Six impenetrable particles of unequal masses

Point particles of masses 4, 4, 1, 1, 4 and 6 keep that order in a hard box of length 1. H = −Σ(1/mᵢ)∂ᵢ², and ψ vanishes at every contact, so this is a billiard in a 6-simplex. Bound its ground energy E, in units of π².

Bounds are rounded outwards (lower ones down, upper ones up). Percentages come from the printed bounds.

Equal masses m are free fermions with E = 91/m, and adding mass lowers E, so 91/6 ≤ E ≤ 91.

Let s₀, …, s₆ be the gaps. Their product φ is positive, and its local energy Hφ/φ, whose minimum is a lower bound (Barta), is 1/(2s₀s₁) + 1/(2s₁s₂) + 2/(s₂s₃) + 2/(s₃s₄) + 1/(2s₄s₅) + 1/(3s₅s₆). Apply AM–GM with the weights (6, 3, 8, 8, 4, 5)/34. The resulting monomial is least at s = (6, 9, 11, 16, 12, 9, 5)/68, so π²E ≥ 8×34³/(5⁵·6⁶·8¹⁶·9¹⁸·11¹¹·12¹⁵·16²⁰·24⁶·30⁵)^(1/34), or E ≥ 22.42.

Dropping the kinetic energy of every (k + 1)-th particle turns it into a wall that may stand anywhere. A block between walls costs e/length², and by Hölder the blocks together cost at least (Σ∛e)³. Unequal blocks are triangles and tetrahedra, certified by finite elements. Their e and all cube roots are rounded down.

k | frozen particles | blocks' masses and e | cost
1 | 1, 3, 5 | (4) 1/4; (1) 1; (6) 1/6 | (0.629 + 1 + 0.550)³ ≥ 10.34
1 | 2, 4, 6 | (4) 1/4; (1) 1; (4) 1/4 | (0.629 + 1 + 0.629)³ ≥ 11.51
2 | 1, 4 | (4, 1) 2.812; (4, 6) 1.031 | (1.411 + 1.010)³ ≥ 14.19
2 | 2, 5 | (4) 1/4; (1, 1) 5; (6) 1/6 | (0.629 + 1.709 + 0.550)³ ≥ 24.08
2 | 3, 6 | (4, 4) 5/4; (1, 4) 2.812 | (1.077 + 1.411)³ ≥ 15.40
3 | 1, 5 | (4, 1, 1) 9.474; (6) 1/6 | (2.115 + 0.550)³ ≥ 18.92
3 | 2, 6 | (4) 1/4; (1, 1, 4) 9.474 | (0.629 + 2.115)³ ≥ 20.66
3 | 3 | (4, 4) 5/4; (1, 4, 6) 5.678 | (1.077 + 1.784)³ ≥ 23.41
3 | 4 | (4, 4, 1) 6.327; (4, 6) 1.031 | (1.849 + 1.010)³ ≥ 23.36

Each particle moves in k of its k + 1 rows, so E ≥ 10.34 + 11.51 ≥ 21.85, E ≥ (14.19 + 24.08 + 15.40)/2 ≥ 26.83 and E ≥ (18.92 + 20.66 + 23.41 + 23.36)/3 ≥ 28.78. From above, try Πsᵃ, with a power a for each gap.

gap | adjacent Σ1/m | a | Σ(1/m)/(2a − 1) | mean s
s₀ | 1/4 | 1 | 1/4 | 3/27 = 0.111
s₁ | 1/4 + 1/4 = 1/2 | 5/4 | 1/3 | 3.5/27 = 0.130
s₂ | 1/4 + 1 = 5/4 | 7/4 | 1/2 | 4.5/27 = 0.167
s₃ | 1 + 1 = 2 | 2 | 2/3 | 5/27 = 0.185
s₄ | 1 + 1/4 = 5/4 | 7/4 | 1/2 | 4.5/27 = 0.167
s₅ | 1/4 + 1/6 = 5/12 | 5/4 | 5/18 | 3.5/27 = 0.130
s₆ | 1/6 | 1 | 1/6 | 3/27 = 0.111

With Σ(2a + 1) = 27 and the fourth column's sum, Dirichlet's integral gives π²E ≤ 26×25×(97/36)/4. A polynomial factor improves on it:

degree | terms | E ≤ | excess over 28.78 | time
0 | 1 | 44.37 | 54% | 3 ms
1 | 7 | 43.00 | 49% | 3 ms
2 | 28 | 40.31 | 40% | 4 ms
3 | 84 | 38.96 | 35% | 9 ms

So 28.78 ≤ E ≤ 38.96, where the lower bound is that of k = 3. The last trial state has the mean gaps (0.103, 0.128, 0.175, 0.204, 0.175, 0.122, 0.093).